Free energy of a sixteen-vertex model on the square lattice

Each edge of the infinite square lattice is empty (0) or carries a bond (1). A vertex has Boltzmann weight 2 with one bond or two bonds in line; 3 with two bonds at a right angle or three bonds; and is otherwise forbidden. Bound κ = lim Z^(1/N), where Z sums these weights on a rectangle of N vertices, with the outgoing edges free. The free energy per vertex is −kT ln κ.

Bounds are rounded outwards (lower ones down, upper ones up), and the gaps between them come from the printed numbers.

Let λₙ and μₙ be the growth factors of Z per row on an open strip and on a cylinder, with rows of n vertices. Building Z column by column instead uses a matrix S that is symmetric, because the weights are mirror symmetric. Rayleigh's principle for S, with half of a strip as trial vector, gives κ^(n−m) ≥ λₙ/λₘ for even m < n, and tr Sⁿ gives κⁿ ≤ μₙ for even n (Calkin–Wilf).

Each growth factor is the top eigenvalue of a transfer matrix T, in which a row stands for the n edges that lead to the next. Rows equivalent under spatial symmetry form one class. Entry (i, j) sums the weights of all rows of class j that can follow one of class i. Rows that are forbidden, or that nothing can follow, are left out.

With no vertices a row is one free edge, so λ₀ = 2.
Strip of 1, on 0, 1: T = [6 11; 11 8], so λ₁ = 7 + √122 ≈ 18.045.
Strip of 2, on 00, 01, 11: T = [20 68 61; 34 83 43; 61 86 34] maps (17, 18, 20) to (2784, 2932, 3265), so 2932/18 ≤ λ₂ ≤ 2784/17. Numerically, λ₂ ≈ 163.19.
Cylinder of 2, joined both ways round, on 00, 01, 11: T = [12 36 31; 18 43 22; 31 44 22] has the characteristic factor x³ − 77x² − 851x + 6739, so μ₂ ≈ 85.986.
Strip of 3, on 000, 001, 010, 011, 101, 111: T = [64 224 104 376 192 338; 112 268 188 472 126 239; 104 376 56 232 338 230; 188 472 116 328 239 185; 192 252 338 478 78 167; 338 478 230 370 167 140] maps (39, 41, 39, 44, 43, 49) to (57098, 60585, 57668, 64982, 63571, 72071), so 57098/39 ≤ λ₃ ≤ 57668/39. Numerically, λ₃ ≈ 1475.1.
Cylinder of 3, on 000, 001, 011, 111: T = [32 168 288 170; 56 224 290 116; 96 290 274 89; 170 348 267 62] maps (39, 40, 43, 48) to (28512, 29182, 31398, 35007), so 35007/48 ≤ μ₃ ≤ 28512/39. Numerically, μ₃ ≈ 729.92.
Strip of 4, on 0000, 0001, 0010, 0011, 0101, 0110, 0111, 1001, 1011, 1111: T = [208 720 688 1240 1176 580 2084 628 2124 1873; 360 868 1208 1502 1446 1042 2609 424 1452 1324; 344 1208 780 1446 1366 364 1364 1062 2539 1279; 620 1502 1446 2205 1402 718 1853 756 1882 1027; 588 1446 1366 1402 2065 646 1727 696 1732 892; 580 2084 728 1436 1292 292 1076 1873 2558 1009; 1042 2609 1364 1853 1727 538 1403 1324 1919 757; 628 848 2124 1512 1392 1873 2648 292 996 937; 1062 1452 2539 1882 1732 1279 1919 498 1291 721; 1873 2648 2558 2054 1784 1009 1514 937 1442 586] maps (20, 21, 20, 23, 21, 22, 24, 22, 24, 27) to (264395, 279964, 269369, 302816, 281681, 292173, 322926, 297241, 317771, 358512), so 302816/23 ≤ λ₄ ≤ 297241/22. Numerically, λ₄ ≈ 13335.
Cylinder of 4, on 0000, 0001, 0011, 0101, 0111, 1111: T = [112 736 1264 600 2136 943; 184 1044 1484 702 1987 646; 316 1484 1859 672 1856 511; 300 1404 1344 1015 1676 430; 534 1987 1856 838 1644 376; 943 2584 2044 860 1504 322] maps (41, 42, 46, 42, 49, 55) to (275377, 282033, 308071, 281496, 327156, 368741), so 327156/49 ≤ μ₄ ≤ 275377/41. Numerically, μ₄ ≈ 6697.3.

Each eigenvalue lies between a Rayleigh quotient and the largest ratio (Tv)ᵢ/vᵢ of a positive vector (Collatz–Wielandt), and what follows uses those enclosures unrounded, or the exact values. The table skips some odd n, takes the best m, and gives the least gap so far in ln κ over the estimated entropy, Δ ≈ 1.23 per vertex.
n | m | κ ≥ | κ ≤ | gap/Δ | time
1 | 0 | 9.0226 | – | – | <0.01 s
2 | 0 | 9.0329 | 9.2729 | 2.1% | <0.01 s
3 | 2 | 9.0394 | – | 2.1% | <0.01 s
4 | 2 | 9.0398 | 9.0464 | 0.059% | <0.01 s
5 | 4 | 9.0400 | – | 0.058% | <0.01 s
6 | 4 | 9.04006 | 9.04031 | 0.0022% | <0.01 s
8 | 6 | 9.040070 | 9.040081 | 9.9×10⁻⁵% | <0.01 s
10 | 8 | 9.04007102 | 9.04007151 | 4.4×10⁻⁶% | 0.02 s
12 | 10 | 9.040071038 | 9.040071063 | 2.2×10⁻⁷% | 0.06 s

Parity matters here: λ₂/λ₁ = 9.0432 exceeds κ and μ₃^(1/3) = 9.004 is below κ.

Altogether 2.2016670325 ≤ ln κ ≤ 2.2016670354. With all weights raised to the powers 1 ∓ 0.0002, μ₁₂ gives κ ≤ 9.038315223 and κ ≤ 9.041827260. As ln κ is convex in that power, chords to κ ≥ 9.040071038 bound its slope, the mean log weight per vertex: 0.971223 ≤ ⟨ln w⟩ ≤ 0.971260. So the entropy has 1.230407 ≤ ln κ − ⟨ln w⟩ ≤ 1.230445.